Contact forces on a line: energy bounds for AAB, AAAB, AAAAB and AAAAAB with masses 1 : 1

Particles on a continuous line, at zero total momentum, have H = Σpᵢ²/2mᵢ − Σgᵢⱼ δ(xᵢ − xⱼ), with ħ = 1, masses m_A = 1 and m_B = 1, and couplings g_AA = 3 and g_AB = 1. Like particles are bosons. Bound the bottom E of the spectrum of AAB, AAAB, AAAAB and AAAAAB, and test its stability.

Bounds given as decimals are rounded outwards (lower ones down, upper ones up), and decimal values of ε down. Percentages come from the printed numbers.

Pairs. If the kinetic energy is shared out as Σaᵢⱼpᵢⱼ², with pᵢⱼ conjugate to xᵢ − xⱼ, each attractive pair contributes at least −g²/4a. With μ the reduced mass, the naive a = 1/[2μ(N − 1)], for N particles, drops the pairs' overall motion, and Hall and Post's a = (mᵢ + mⱼ)/(2μΣm) does not. Their optimized version also mixes spectators' momenta into each pᵢⱼ (particles are numbered alphabetically). Percentages are gaps to the best upper bound, relative to its size.
For AAB, the attractive pairs AA and AB get a = (1/2, 1/2) and E ≥ −9/2 + 2 × (−1/2) = −11/2 (71%), or a = (2/3, 2/3) and E ≥ −27/8 + 2 × (−3/8) = −33/8 (28%). With p₁₂ = (p₁ − p₂)/2 and p₁₃ = (p₁ − p₃)/2 + (2/7)p₂, the shares can be a = (0.9568, 0.4704), rounded down, and E ≥ −3.415 (6.4%).
For AAAB, the attractive pairs AA and AB get a = (1/3, 1/3) and E ≥ 3 × (−27/4) + 3 × (−3/4) = −45/2 (102%), or a = (1/2, 1/2) and E ≥ 3 × (−9/2) + 3 × (−1/2) = −15 (35%). With p₁₂ = (p₁ − p₂)/2 and p₁₄ = (p₁ − p₄)/2 + (1/4)(p₂ + p₃), the shares can be a = (0.6400, 0.3200), rounded down, and E ≥ −12.90 (16%).
For AAAAB, the attractive pairs AA and AB get a = (1/4, 1/4) and E ≥ 6 × (−9) + 4 × (−1) = −58 (121%), or a = (2/5, 2/5) and E ≥ 6 × (−45/8) + 4 × (−5/8) = −145/4 (38%). With p₁₂ = (p₁ − p₂)/2 and p₁₅ = (p₁ − p₅)/2 + (1/4)(p₂ + p₃ + p₄), the shares can be a = (0.48520, 0.23668), rounded down, and E ≥ −32.05 (22%).
For AAAAAB, the attractive pairs AA and AB get a = (1/5, 1/5) and E ≥ 10 × (−45/4) + 5 × (−5/4) = −475/4 (133%), or a = (1/3, 1/3) and E ≥ 10 × (−27/4) + 5 × (−3/4) = −285/4 (40%). With p₁₂ = (p₁ − p₂)/2 and p₁₆ = (p₁ − p₆)/2 + (1/4)(p₂ + p₃ + p₄ + p₅), the shares can be a = (0.39062, 0.18750), rounded down, and E ≥ −64.27 (26%).

Orderings. Cut space into the orderings of the particles, and split each contact's g into shares y and y′ for the two orderings that meet there. In one ordering, give the particles numbers u that step up by y from left to right. Completing the squares |∂ᵢΨ + 2mᵢuᵢΨ|², with Σmu shifted to 0, absorbs those shares and leaves the energy ε = −2[Σmu² − (Σmu)²/Σm], so E ≥ min ε. One choice is y = g/2. Another is Barta's, 2mᵢuᵢ = −∂ᵢ ln ψ for ψ = exp(−Σκᵢⱼ|xᵢ − xⱼ|) with κ = μg, and then ε is ψ's local energy. Mirror images are counted together.
For AAB, κ = 3/2 (AA) and 1/2 (AB).
ordering | ε for y = g/2 | 2mu from ψ | its ε
AAB | −13/3 | −2, 1, 1 | −3
ABA | −1 | −2, 0, 2 | −4
Halving is limited by AAB, where u = (0, 3/2, 2) and E ≥ −2[25/4 − (7/2)²/3] = −13/3 (35%). Barta's choice is limited by ABA, and gives E ≥ −4 (25%).
For AAAB, κ = 3/2 (AA) and 1/2 (AB).
ordering | ε for y = g/2 | 2mu from ψ | its ε
AAAB | −15 | −7/2, −1/2, 5/2, 3/2 | −21/2
AABA | −7 | −7/2, −1/2, 1/2, 7/2 | −25/2
Halving is limited by AAAB, where u = (0, 3/2, 3, 7/2) and E ≥ −2[47/2 − 8²/4] = −15 (35%). Barta's choice is limited by AABA, and gives E ≥ −25/2 (12%).
For AAAAB, κ = 3/2 (AA) and 1/2 (AB).
ordering | ε for y = g/2 | 2mu from ψ | its ε
AAAAB | −173/5 | −5, −2, 1, 4, 2 | −25
AAABA | −107/5 | −5, −2, 1, 1, 5 | −28
AABAA | −17 | −5, −2, 0, 2, 5 | −29
Halving is limited by AAAAB, where u = (0, 3/2, 3, 9/2, 5) and E ≥ −2[113/2 − 14²/5] = −173/5 (32%). Barta's choice is limited by AABAA, and gives E ≥ −29 (10%).
For AAAAAB, κ = 3/2 (AA) and 1/2 (AB).
ordering | ε for y = g/2 | 2mu from ψ | its ε
AAAAAB | −785/12 | −13/2, −7/2, −1/2, 5/2, 11/2, 5/2 | −195/4
AAAABA | −187/4 | −13/2, −7/2, −1/2, 5/2, 3/2, 13/2 | −211/4
AAABAA | −449/12 | −13/2, −7/2, −1/2, 1/2, 7/2, 13/2 | −219/4
Halving is limited by AAAAAB, where u = (0, 3/2, 3, 9/2, 6, 13/2) and E ≥ −2[439/4 − (43/2)²/6] = −785/12 (29%). Barta's choice is limited by AAABAA, and gives E ≥ −219/4 (7.6%).

Best shares. Maximizing min ε, with y + y′ ≥ g at each contact, is a convex problem, whose solution is rounded here. The last column compares its multipliers with the orderings' probabilities in the best one-term trial state shown below, each rounded so that they add up to 1. For AAB:
ordering | y | ε | probability
AAB | 1.5, 0.103 | −3.221 | 0.759 / 0.784
ABA | 0.897, 0.897 | −3.219 | 0.241 / 0.216
So E ≥ −3.221, and with six decimals in y, E ≥ −3.2198 (0.28%, 0.05 s).
For AAAB:
ordering | y | ε | probability
AAAB | 1.5, 1.5, −0.3 | −11.160 | 0.640 / 0.673
AABA | 1.5, 0.5, 1.3 | −11.160 | 0.360 / 0.327
So E ≥ −11.160 (0.20%, 0.01 s).
For AAAAB:
ordering | y | ε | probability
AAAAB | 1.5, 1.5, 1.5, −0.705 | −26.32 | 0.565 / 0.591
AAABA | 1.5, 1.5, 0.098, 1.705 | −26.32 | 0.301 / 0.284
AABAA | 1.5, 0.902, 0.902, 1.5 | −26.34 | 0.134 / 0.125
So E ≥ −26.34, and with six decimals in y, E ≥ −26.321 (0.14%, 0.02 s).
For AAAAAB:
ordering | y | ε | probability
AAAAAB | 1.5, 1.5, 1.5, 1.5, −1.11 | −50.96 | 0.513 / 0.591
AAAABA | 1.5, 1.5, 1.5, −0.305, 2.11 | −50.96 | 0.264 / 0.227
AAABAA | 1.5, 1.5, 0.5, 1.305, 1.5 | −50.96 | 0.223 / 0.182
So E ≥ −50.96, and with six decimals in y, E ≥ −50.953 (0.10%, 0.02 s).

Upper bounds. The state exp(−Σ c × gap between neighbours) is continuous if each rate c depends only on the two groups that the gap separates, and an ordering then has weight Π1/c, as does its mirror image.
For AAB, ψ has c = 2 (A|AB) and 1 (B|AA), and the weighted mean of its ε gives E ≤ −16/5. Rates (2, 1.1) give −3.2078, and a sum of six such terms gives −3.2109 (0.2 s).
For AAAB, ψ has c = 7/2 (A|AAB), 3/2 (B|AAA) and 4 (AA|AB), and the weighted mean of its ε gives E ≤ −111/10. Rates (3.5, 1.7, 4.1) give −11.130, and a sum of six such terms gives −11.138 (1.2 s).
For AAAAB, ψ has c = 5 (A|AAAB), 2 (B|AAAA), 7 (AA|AAB) and 6 (AB|AAA), and the weighted mean of its ε gives E ≤ −131/5. Rates (5, 2.4, 7, 6.2) give −26.270, and a sum of six such terms gives −26.285 (2.0 s).
For AAAAAB, ψ has c = 13/2 (A|AAAAB), 5/2 (B|AAAAA), 10 (AA|AAAB), 8 (AB|AAAA) and 21/2 (AAA|AAB), and the weighted mean of its ε gives E ≤ −203/4. A sum of six such terms gives −50.901 (2.7 s).

Result. The same method bounds the fragments, whose energies are the break-up thresholds. For AAB, −3.2198 ≤ E ≤ −3.2109. The thresholds obey E(AA) ≥ −9/4 and E(AB) ≥ −1/4, so AAB is stable by at least 0.96. For AAAB, −11.160 ≤ E ≤ −11.138. The thresholds obey E(AAA) ≥ −9.000, E(AAB) ≥ −3.220 and E(AB) + E(AA) ≥ −2.500, so AAAB is stable by at least 2.1. For AAAAB, −26.321 ≤ E ≤ −26.285. The thresholds obey E(AAAA) ≥ −22.500, E(AAAB) ≥ −11.160, E(AAA) + E(AB) ≥ −9.250 and E(AAB) + E(AA) ≥ −5.470, so AAAAB is stable by at least 3.7. For AAAAAB, −50.953 ≤ E ≤ −50.901. The thresholds obey E(AAAAA) ≥ −45.000, E(AAAAB) ≥ −26.321, E(AAAA) + E(AB) ≥ −22.750 and E(AAAB) + E(AA) ≥ −13.410, and the rest are no lower than the last, so AAAAAB is stable by at least 5.9.